Moment hierarchy for the spin-1/2 Heisenberg model on the Kekulé honeycomb lattice, J = (1, 0.3)

Spins 1/2 sit on the infinite Kekulé honeycomb lattice. Its 2D cell has six sites (A1 to A6), and A6(0,−1) is A6 shifted by (0,−1) cells. Each cell's nine bonds form two symmetry classes:
class 1, J₁ = 1: A1–A2, A1–A4, A2–A3, A3–A6, A4–A5, A5–A6 (making hexagons)
class 2, J₂ = 0.3: A1–A6(0,−1), A2–A5(1,−1), A3–A4(1,0) (making dimers)
H = Σ J Sᵢ·Sⱼ counts each bond once, with ħ = 1. Bound the ground-state energy per site, e.

Bounds and proved ranges are rounded outwards (lower ends down, upper ends up), and a tiny safety margin can shift even round values. Gaps and percentages come from the printed numbers.

Let c₁, c₂ be the means of ⟨S·S⟩ over each class. Then e = c₁ + 0.15 c₂. Squares give a first bound. Their four-spin terms cancel by S×S = iS, and an unbonded pair is given its extreme S·S.
Let S be A1's spin, and L₁ the sum over A2, A4 and L₂ the spin of A6(0,−1). For U = −2.07 S − 0.5 L₁ − 0.12 L₂ + iS×(L₁ + 0.24 L₂) and V = 1.04 + S·(L₁ + 0.24 L₂),
  0 ≤ U†·U + V² = 4.295275 + 6.29 S·L₁ + 1.8744 S·L₂ + L₁² + 0.48 L₁·L₂ + 0.0576 L₂².
On average S·L₁ = 2c₁, S·L₂ = c₂, L₁² ≤ 2, L₁·L₂ ≤ 0.5 and L₂² = 0.75, so 12.58 c₁ + 1.8744 c₂ ≥ −6.578475.
Multiplying by 0.07949 gives e ≥ −0.52293 + R, with the remainder R = 0.00002 c₁ + 0.00101 c₂ (rounded away from zero). Since c₁ ≥ −3/4 and c₂ ≥ −3/4, R ≥ −0.00078. So e ≥ −0.5238.

Any state bounds e from above. These repeat a unit along the given cell vectors, perhaps with commuting or disjoint gates on top, so that interval arithmetic can evaluate them on the infinite lattice.
optimized unit | repeated by | e ≤
six unentangled spins | (1,0) (0,1) | −0.2875 + 10⁻⁶
six spins with 9 commuting gates exp(−iθSᶻSᶻ), one a bond, in local axes | (1,0) (0,1) | −0.4279
one 12-site cluster | (1,0) (1,−2) | −0.4678
one 12-site cluster joined by three 4-site gates | (1,0) (1,−2) | −0.4690

The matrix ⟨P†Q⟩ over any list of operators is positive semidefinite in every state. A ground state averaged over symmetries keeps its energy, so entries can be equated under translations and 12 point operations, and many vanish or coincide by spin symmetries and time reversal. Optimizing over the remaining entries, or moments, is a semidefinite program, whose dual certificate is verified in interval arithmetic. The list is centred on A1, with 1 included, and reach is the sum of an operator's sites' distances from the centre, in bonds. For example, with A1, A2, A6(0,−1) as sites 0 to 2, the matrix's real part, summed over components, includes
P \ Q | S₀ | S₁ | S₂ | iS₀×S₁ | iS₀×S₂
S₀ | 3/4 | c₁ | c₂ | −c₁ | −c₂
S₁ | c₁ | 3/4 | ⟨S₁·S₂⟩ | c₁ | 0
S₂ | c₂ | ⟨S₁·S₂⟩ | 3/4 | 0 | c₂
iS₀×S₁ | −c₁ | c₁ | 0 | 3/8 − (1/2)c₁ | (1/2)⟨S₁·S₂⟩
iS₀×S₂ | −c₂ | 0 | c₂ | (1/2)⟨S₁·S₂⟩ | 3/8 − (1/2)c₂

rung | operators added (how many) | moments | e ≥ | relative gap to −0.4690 | uncertified c₁, c₂ | seconds
1 | Sᵢ to reach 1 (4) | 4 | −0.8626 | 84% | −0.75, −0.75 | <0.1
2 | Sᵢ to reach 7 (85) | 103 | −0.8626 | 84% | −0.75, −0.75 | <0.1
3 | Sᵢ·Sⱼ on bonds to reach 9 (57) | 195 | −0.6141 | 31% | −0.56, −0.35 | 0.2
4 | Sᵢ×Sⱼ on bonds to reach 9 (57) | 379 | −0.4882 | 4.1% | −0.46, −0.18 | 0.6
5 | rank-2 SᵢSⱼ on bonds to reach 9 (57) | 379 | −0.4882 | 4.1% | −0.46, −0.18 | 0.7
6 | products of spins two steps apart to reach 4 (81) | 1000 | −0.4821 | 2.8% | −0.46, −0.17 | 2
7 | three-spin products to reach 3 (36) | 1394 | −0.4756 | 1.4% | −0.46, −0.12 | 4
8 | Sᵢ to reach 8 (109); Sᵢ·Sⱼ on bonds to reach 15 (144); Sᵢ×Sⱼ on bonds to reach 15 (144); rank-2 SᵢSⱼ on bonds to reach 15 (144); products of spins two steps apart to reach 8 (270); three-spin products to reach 10 (216) | 5767 | −0.4748 | 1.2% | −0.46, −0.11 | 140
Rank 2 is the symmetric traceless part of the tensor product, and pairs two steps apart get all three products. Three-spin products live on connected triples, as Sᵢ(Sⱼ·Sₖ) and Sᵢ·(Sⱼ×Sₖ). The levels of a two-arm star require 2c₁ ≥ −1, but rungs 1, 2 and 3 have −1.50, −1.50 and −1.12. Rung 4 has −0.92.

Starting from rung 7's −0.4756, each group of operators is either dropped or extended by one shell, and the extensions' gains were used to choose rung 8:
operators | e ≥ if dropped | next reach (how many) | moments | e ≥ if extended
Sᵢ | −0.4776 | 8 (109) | 1545 | −0.4756
Sᵢ·Sⱼ on bonds | −0.4756 | 11 (81) | 1487 | −0.4756
Sᵢ×Sⱼ on bonds | −0.4780 | 11 (81) | 1580 | −0.4754
rank-2 SᵢSⱼ on bonds | −0.4756 | 11 (81) | 1673 | −0.4756
products of spins two steps apart | −0.4770 | 6 (162) | 1793 | −0.4753
three-spin products | −0.4821 | 5 (48) | 1552 | −0.4754
Dropping three-spin products costs most, 0.0065 or 98% of that rung's gap. Adding Sᵢ·Sⱼ on bonds gained 0.2485 at first, but none of that is lost by dropping them now.

Rung 8 raises the −0.5238 worked out above to −0.4748, with a separate certificate that isn't printed. So −0.4748 ≤ e ≤ −0.4690, which is 0.1815 to 0.1873 below the unentangled state's −0.2875. Quantum Monte Carlo on 864 sites at temperature 1/40 gives an uncertified −0.4715 ± 0.0001, 57% of the way from the lower bound to the upper. Minimizing and maximizing a mean under rung 7 and e ≤ −0.4690 bounds it too.
symmetry-averaged mean | rung 8, uncertified | best trial state | proved range
c₁ | −0.458 | −0.465 | −0.467 to −0.434
c₂ | −0.109 | −0.027 | −0.227 to −0.013
S·S on A1–A3 (2 steps) | 0.206 | not run | 0.170 to 0.232
S·S on A1–A3(−1,0) (2 steps) | 0.079 | not run | 0.000 to 0.157
S·S on A1–A6 (3 steps) | −0.222 | not run | −0.288 to −0.155
S·S on A1–A2(−1,0) (3 steps) | −0.070 | not run | −0.172 to 0.028
S·S on A1–A1(1,0) (4 steps) | 0.065 | not run | not run

At other values of J₂, rung 7 and a state with commuting gates, its repeating unit and angles chosen afresh for each row, give these bounds, beside the rung's uncertified means:
J₂ | e ≥ | e ≤ | relative gap | c₁ | c₂ | S·S on A1–A3
−0.3 | −0.4727 | −0.4152 | 14% | −0.46 | 0.07 | 0.21
−0.1 | −0.4679 | −0.4078 | 15% | −0.47 | 0.03 | 0.21
0.1 | −0.4680 | −0.4114 | 14% | −0.47 | −0.03 | 0.21
0.5 | −0.4920 | −0.4483 | 9.7% | −0.44 | −0.21 | 0.20
0.7 | −0.5164 | −0.4730 | 9.2% | −0.42 | −0.28 | 0.20
1.1 | −0.5856 | −0.5371 | 9.0% | −0.36 | −0.41 | 0.18